Three strictly correlated electrons in a dot of 14 squares

In the continuous plane, the density ρ is constant on unit squares, listed with their lowest corners: A (3,0) 0.35, B (3,1) 0.55, C (0,2) 0.15, D (1,2) 0.2, E (2,2) 0.25, F (3,2) 0.35, G (1,3) 0.15, H (2,3) 0.2, J (3,3) 0.2, K (1,4) 0.1, L (2,4) 0.15, M (3,4) 0.15, P (1,5) 0.1, Q (3,5) 0.1. Pairs at distance d repel with w = 1/d. V is the least mean repulsion of any plan, a joint distribution of the 3 positions with density ρ.

Bounds on V are rounded outwards (lower ones down, upper ones up). Gaps come from the printed numbers.

With ∫rρ = (8.35, 8.2) and ∫r²ρ = 54.50, the mean d² of a pair is at most (54.50 − 136.96/3) ≈ 8.85, which would need a fixed centre of mass. As w is falling and convex in d², V ≥ 1.008.

A plan on cell centres becomes a continuous one, with the same distances, when all particles slide together across their cells. This one gives V ≤ 1.239:
probability | cells | d² | repulsion, rounded
0.1 | AEM | 5, 16, 5 | 0.447 + 0.250 + 0.447 = 1.144
0.1 | AFG | 4, 13, 5 | 0.500 + 0.277 + 0.447 = 1.224
0.1 | AFK | 4, 20, 8 | 0.500 + 0.224 + 0.354 = 1.078
0.05 | AFL | 4, 17, 5 | 0.500 + 0.243 + 0.447 = 1.190
0.1 | BCH | 10, 5, 5 | 0.316 + 0.447 + 0.447 = 1.210
0.05 | BCJ | 10, 4, 10 | 0.316 + 0.500 + 0.316 = 1.132
0.1 | BDJ | 5, 4, 5 | 0.447 + 0.500 + 0.447 = 1.394
0.1 | BEL | 2, 10, 4 | 0.707 + 0.316 + 0.500 = 1.523
0.05 | BEM | 2, 9, 5 | 0.707 + 0.333 + 0.447 = 1.487
0.05 | BGJ | 8, 4, 4 | 0.354 + 0.500 + 0.500 = 1.354
0.1 | BHP | 5, 20, 5 | 0.447 + 0.224 + 0.447 = 1.118
0.1 | DFQ | 4, 13, 9 | 0.500 + 0.277 + 0.333 = 1.110

For a lower bound, take any plan and round each coordinate up or down at random, independently and without bias, to a mesh of spacing h. That adds a variance of h²/6 on average, so if w″ ≤ κ the repulsion rises by at most κh²/6 for each pair and axis, or κh² in all. Lowering 1/d to (3c² − d²)/(2c³) for d < c makes κ = 2/c³. Whatever the plan, each cell's weight goes equally to its corners, giving node occupations m. So for any potential u on the nodes, the rounded plan costs at least the mesh bound, Σmu + min(repulsion − Σu), minimized over all their configurations. For h = 1 and c = 2.6, with an optimal u rounded:
y = 0, x = 3, 4: m = 0.0875, 0.0875; u = 0.159, 0.123
y = 1, x = 3, 4: m = 0.225, 0.225; u = 0.351, 0.283
y = 2, x = 0, 1, 2, 3, 4: m = 0.0375, 0.0875, 0.1125, 0.2875, 0.225; u = 0.094, 0.247, 0.415, 0.481, 0.411
y = 3, x = 0, 1, 2, 3, 4: m = 0.0375, 0.125, 0.2, 0.25, 0.1375; u = 0.117, 0.289, 0.45, 0.516, 0.413
y = 4, x = 1, 2, 3, 4: m = 0.0625, 0.15, 0.175, 0.0875; u = 0.211, 0.368, 0.404, 0.293
y = 5, x = 1, 2, 3, 4: m = 0.05, 0.0875, 0.1, 0.0625; u = 0.117, 0.195, 0.217, 0.171
y = 6, x = 1, 2, 3, 4: m = 0.025, 0.025, 0.025, 0.025; u = 0, 0.048, 0.063, 0.045
Rounded down, Σmu is 1.0101 and the minimum is 0.0518, with particles at (4, 2), (0, 3) and (3, 3).

Finer meshes, with upper bounds from sliding plans across cells of side h (the best of which stands for V in gap/V), give
h | nodes | c | mesh bound | κh², rounded up | V ≥ | V ≤ | gap/V | time
1 | 26 | 2.6 | 1.061 | 0.114 | 0.947 | 1.239 | 25% | 0.03 s
1/2 | 79 | 2.2 | 1.128 | 0.047 | 1.081 | 1.179 | 8.4% | 0.1 s
1/3 | 160 | 2.1 | 1.143 | 0.024 | 1.119 | 1.170 | 4.4% | 0.5 s
1/4 | 269 | 2.1 | 1.145 | 0.014 | 1.131 | 1.167 | 3.1% | 2 s

Averages over the finest plan (uncertified):
one electron in | the others' centre | nearest neighbour
A, around (3.5, 0.5) | (2.6, 3.3) | 2.2
B, around (3.5, 1.5) | (2.3, 3.6) | 2.1
C, around (0.5, 2.5) | (3.2, 2.7) | 2.7
D, around (1.5, 2.5) | (3.5, 3.0) | 2.2
E, around (2.5, 2.5) | (3.2, 3.1) | 2.0
F, around (3.5, 2.5) | (2.5, 2.6) | 2.0
G, around (1.5, 3.5) | (3.4, 2.0) | 2.3
H, around (2.5, 3.5) | (2.8, 2.3) | 2.0
J, around (3.5, 3.5) | (2.2, 2.3) | 2.1
K, around (1.5, 4.5) | (3.3, 1.7) | 2.5
L, around (2.5, 4.5) | (3.1, 1.6) | 2.4
M, around (3.5, 4.5) | (2.6, 2.1) | 2.5
P, around (1.5, 5.5) | (3.2, 2.1) | 3.0
Q, around (3.5, 5.5) | (2.9, 2.2) | 2.9